Three-index conditions on a few orbitals: singlet AlH₂⁻ with H1–Al–H2 at 135°, (6e, 6o)

The model geometry, chosen for the singlet, is C2v, with these bond lengths in Å: each Al–H 1.71. Angle: H1–Al–H2 92°. From there the angle H1–Al–H2 is set to 135°. H is the Coulomb Hamiltonian of 6 electrons in the 6 natural orbitals of a ¹A₁ CASSCF/def2-SVP solution, with 5 inner orbitals (3 a₁, 1 b₁, 1 b₂) kept full. This finite model is defined by its integrals in double precision, and its lower bounds say nothing about the continuum.

Orbitals (C2v labels; main atomic weights):
1 (a₁): σ(Al–H); H 1s 57%, Al 3s 33%
2 (b₂): σ(Al–H); H 1s 63%, Al 3p 36%
3 (a₁): on Al; Al 3p 50%, Al 3s 42%
4 (b₁): Al 3pπ
5 (a₁): σ*(Al–H); H 1s 39%, Al 3p 33%
6 (b₂): σ*(Al–H); Al 3p 55%, H 1s 35%, non-valence 10%

The determinant Φ with occupations |222000⟩ lies at −242.9030 hartree. E is H's lowest singlet eigenvalue, in millihartree (mEh) from there, and −E will be called the correlation energy. On which orbitals must T1 and T2′ be imposed to mend the DQG lower bound?

Energy bounds are rounded outwards (lower ones down, upper ones up). The gaps and percentages that follow come from the printed numbers.

⟨H⟩ is linear in the one- and two-electron density matrices (the moments), so its minimum under conditions that every state obeys is a lower bound, here certified in interval arithmetic. The minimizing moments are called the optimum. With annihilators a, occupations n = a†a and their total N, ⟨B†B⟩ ≥ 0 for any linear combination B of monomials aa (D), a†a† (Q) or a†a (G). For aaa (T1) or a†aa (T2), the three-electron terms cancel in ⟨B†B + BB†⟩ ≥ 0. T2′ is ⟨B†B + CC†⟩ ≥ 0, where C is of type a†aa and B adds single annihilators to it. The moments are spin-invariant, and obey the sum rules ⟨X(N − 6)⟩ = ⟨XS_z⟩ = 0 for X = 1 or a†a.

Full CI (56 ¹A₁ functions) gives a state Ψ with the leading weights |222000⟩ 0.901, |220200⟩ 0.070, |112011⟩ 0.0088, |202020⟩ 0.0054, |022020⟩ 0.0043, |211011⟩ 0.0024 and occupations 1.976, 1.972, 1.850, 0.146, 0.036, 0.019. Ψ proves E ≤ −48.4732 and is numerically exact, so a lower bound's gap to that is its own slack. DQG gives E ≥ −51.39 in 0.03 s, a gap of 2.9168 mEh, or 6.0% of the correlation energy.

Restricted to k orbitals, T1 and T2′ are matrices with one row for each operator, or k(2k² − k + 1) spin-adapted rows. The DQG optimum, with (uncertified) occupations 1.971, 1.972, 1.839, 0.157, 0.039, 0.022, violates them by over 10⁻⁵ on 6 of the 15 pairs, 19 of the 20 triples and 15 of the 15 quadruples of orbitals. An eigenvalue is the least value of a condition's mean square over B with coefficients of norm 1. Each line below adds the conditions on one of the most violated sets to DQG, or on all sets of a size at once, as separate matrices.
orbitals | rows | lowest eigenvalue | E ≥ | DQG gap closed
{1,3} | 14 | −0.0012 | −51.34 | 1.7%
{4,6} | 14 | −0.00071 | −51.38 | 0.3%
{1,3,5} | 48 | −0.0050 | −51.10 | 9.9%
{2,4,6} | 48 | −0.0040 | −51.33 | 2.1%
{4,5,6} | 48 | −0.0035 | −51.31 | 2.7%
{1,3,4,5} | 116 | −0.0079 | −50.343 | 36%
{2,3,4,6} | 116 | −0.0075 | −51.15 | 8.2%
{3,4,5,6} | 116 | −0.0064 | −50.84 | 19%
{1,3,4,6} | 116 | −0.0059 | −50.70 | 24%
all pairs | 210 | – | −51.29 | 3.4%
all triples | 960 | – | −50.416 | 33%
all quadruples | 1740 | – | −49.360 | 70%

Now grow the best of those quadruples, 1 [σ(Al–H)], 3 [on Al], 4 [Al 3pπ] and 5 [σ*(Al–H)], by adding each time the orbital that exposes the lowest eigenvalue. The DQG optimum violates T1 on the set. Take B₁ = a₄↑a₁↓a₁↑ and B₂ = a₄↑a₃↓a₃↑ (braces are anticommutators).
rounded mean of | Ψ | DQG
{B₁†, B₁} = n₁↑n₁↓n₄↑ + (1−n₁↑)(1−n₁↓)(1−n₄↑) = 1 − n₁↑ − n₁↓ − n₄↑ + n₁↑n₁↓ + n₁↑n₄↑ + n₁↓n₄↑ | 0.0763 | 0.0772
{B₂†, B₂} = n₃↑n₃↓n₄↑ + (1−n₃↑)(1−n₃↓)(1−n₄↑) | 0.0006 | −0.0006
{B₁†, B₂} = [n₄↑ + (1−n₄↑)]a†₁↑a†₁↓a₃↓a₃↑ = a†₁↑a†₁↓a₃↓a₃↑ | 0.0047 | 0.0126
The last column's −0.0006 for B₂ is already impossible, and the cross term makes it worse. For B = B₁ − 4B₂, ⟨B†B + BB†⟩ = 0.0772 − 16×0.0006 − 8×0.0126 = −0.0332, against 0.0483 in Ψ.
The DQG optimum violates T2′ on the set. Take B₁ = a†₁↓a₅↓a₃↑ and B₂ = a†₃↓a₅↓a₁↑.
rounded mean of | Ψ | DQG
{B₁†, B₁} = (1−n₁↓)n₃↑n₅↓ + n₁↓(1−n₃↑)(1−n₅↓) = n₁↓ − n₁↓n₃↑ − n₁↓n₅↓ + n₃↑n₅↓ | 0.0781 | 0.0839
{B₂†, B₂} = n₁↑(1−n₃↓)n₅↓ + (1−n₁↑)n₃↓(1−n₅↓) | 0.0045 | 0.0000
{B₁†, B₂} = −[n₅↓ + (1−n₅↓)]a†₃↑a†₃↓a₁↓a₁↑ = −a†₃↑a†₃↓a₁↓a₁↑ | −0.0047 | −0.0126
In the last column B₂ has a mean square of about zero, which by Cauchy–Schwarz leaves no room for such a cross term. For B = B₁ + 5B₂, ⟨B†B + BB†⟩ = 0.0839 + 25×0.0000 − 10×0.0126 = −0.0421, against 0.1436 in Ψ. With 116 rows on {1,3,4,5} (0.06 s), E ≥ −50.343: 36% of the DQG gap is closed.

Adding orbital 2 or 6 would expose an eigenvalue of −0.0051 or −0.0048, so 2 [σ(Al–H)] is next. The previous optimum violates T1 on the enlarged set. Take B₁ = a₅↑a₄↑a₂↑ and B₂ = a₄↑a₃↑a₂↑.
rounded mean of | Ψ | optimum
{B₁†, B₁} = n₂↑n₄↑n₅↑ + (1−n₂↑)(1−n₄↑)(1−n₅↑) = 1 − n₂↑ − n₄↑ − n₅↑ + n₂↑n₄↑ + n₂↑n₅↑ + n₄↑n₅↑ | 0.0051 | 0.0009
{B₂†, B₂} = n₂↑n₃↑n₄↑ + (1−n₂↑)(1−n₃↑)(1−n₄↑) | 0.0006 | −0.0001
{B₁†, B₂} = −[n₂↑n₄↑ − (1−n₂↑)(1−n₄↑)]a†₅↑a₃↑ = (1 − n₂↑ − n₄↑)a†₅↑a₃↑ | −0.0002 | −0.0010
The last column's −0.0001 for B₂ is already impossible, and the cross term makes it worse. For B = B₁ + B₂, ⟨B†B + BB†⟩ = 0.0009 − 0.0001 − 2×0.0010 = −0.0012, against 0.0053 in Ψ.
The previous optimum violates T2′ on the enlarged set. Take B₁ = a†₁↓a₃↑a₂↑ and B₂ = a†₂↓a₃↑a₁↑.
rounded mean of | Ψ | optimum
{B₁†, B₁} = (1−n₁↓)n₂↑n₃↑ + n₁↓(1−n₂↑)(1−n₃↑) = n₁↓ − n₁↓n₂↑ − n₁↓n₃↑ + n₂↑n₃↑ | 0.0061 | 0.0085
{B₂†, B₂} = n₁↑(1−n₂↓)n₃↑ + (1−n₁↑)n₂↓(1−n₃↑) | 0.0080 | 0.0034
{B₁†, B₂} = −[n₃↑ + (1−n₃↑)]a†₂↑a†₂↓a₁↓a₁↑ = −a†₂↑a†₂↓a₁↓a₁↑ | −0.0067 | −0.0066
In the last column the cross term's size exceeds the Cauchy–Schwarz limit √(0.0085×0.0034) = 0.0054. For B = B₁ + 2B₂, ⟨B†B + BB†⟩ = 0.0085 + 4×0.0034 − 4×0.0066 = −0.0043, against 0.0113 in Ψ. With 230 rows on {1,2,3,4,5} (0.1 s), E ≥ −49.708: 58% of the DQG gap is closed.

Orbital 6 [σ*(Al–H)] comes last. The previous optimum violates T1 on the enlarged set. Take B₁ = a₆↓a₄↑a₂↑, B₂ = a₅↓a₄↑a₁↑ and B₃ = a₅↑a₄↑a₃↓.
rounded mean of | Ψ | optimum
{B₁†, B₁} = n₂↑n₄↑n₆↓ + (1−n₂↑)(1−n₄↑)(1−n₆↓) = 1 − n₂↑ − n₄↑ − n₆↓ + n₂↑n₄↑ + n₂↑n₆↓ + n₄↑n₆↓ | 0.00837 | 0.00712
{B₂†, B₂} = n₁↑n₄↑n₅↓ + (1−n₁↑)(1−n₄↑)(1−n₅↓) | 0.00382 | 0.00274
{B₃†, B₃} = n₃↓n₄↑n₅↑ + (1−n₃↓)(1−n₄↑)(1−n₅↑) | 0.00076 | 0.00085
{B₁†, B₂} = [n₄↑ + (1−n₄↑)]a†₂↑a†₆↓a₅↓a₁↑ = a†₂↑a†₆↓a₅↓a₁↑ | −0.00547 | −0.00451
{B₁†, B₃} = [n₄↑ + (1−n₄↑)]a†₂↑a†₆↓a₅↑a₃↓ = a†₂↑a†₆↓a₅↑a₃↓ | 0.00088 | 0.00226
{B₂†, B₃} = [n₄↑ + (1−n₄↑)]a†₁↑a†₅↓a₅↑a₃↓ = a†₁↑a†₅↓a₅↑a₃↓ | −0.00047 | −0.00055
For B = B₁ + B₂ − B₃, the last column gives ⟨B†B + BB†⟩ = 0.00712 + 0.00274 + 0.00085 − 2×0.00451 − 2×0.00226 + 2×0.00055 = −0.00173, against 0.00119 in Ψ.
The previous optimum violates T2′ on the enlarged set. Take B₁ = a†₃↓a₆↑a₂↑ and B₂ = a†₆↓a₆↑a₅↑.
rounded mean of | Ψ | optimum
{B₁†, B₁} = n₂↑(1−n₃↓)n₆↑ + (1−n₂↑)n₃↓(1−n₆↑) = n₃↓ − n₂↑n₃↓ + n₂↑n₆↑ − n₃↓n₆↑ | 0.0082 | 0.0072
{B₂†, B₂} = n₅↑n₆↑(1−n₆↓) + (1−n₅↑)(1−n₆↑)n₆↓ | 0.0002 | 0.0003
{B₁†, B₂} = [n₆↑ + (1−n₆↑)]a†₂↑a†₆↓a₅↑a₃↓ = a†₂↑a†₆↓a₅↑a₃↓ | 0.0009 | 0.0023
In the last column the cross term's size exceeds the Cauchy–Schwarz limit √(0.0072×0.0003) = 0.0015. For B = B₁ − 3B₂, ⟨B†B + BB†⟩ = 0.0072 + 9×0.0003 − 6×0.0023 = −0.0039, against 0.0046 in Ψ. With 402 rows on {1,2,3,4,5,6} (0.2 s), E ≥ −48.4901: 99.4% of the DQG gap is closed, and 0.0169 mEh (0.035% of the correlation energy) is left.

Leaving one orbital out loses part of the full gain, from DQG to T1 and T2′ on all orbitals:
orbital | occupation in Ψ | E ≥ | share of the full gain lost
1 [σ(Al–H)] | 1.976 | −50.168 | 58%
2 [σ(Al–H)] | 1.972 | −49.779 | 44%
3 [on Al] | 1.850 | −50.282 | 62%
4 [Al 3pπ] | 0.146 | −48.726 | 8.1%
5 [σ*(Al–H)] | 0.036 | −50.171 | 58%
6 [σ*(Al–H)] | 0.019 | −49.708 | 42%

So 5 of the 6 orbitals, with 57% of the rows, bring 58% of what all 6 gain.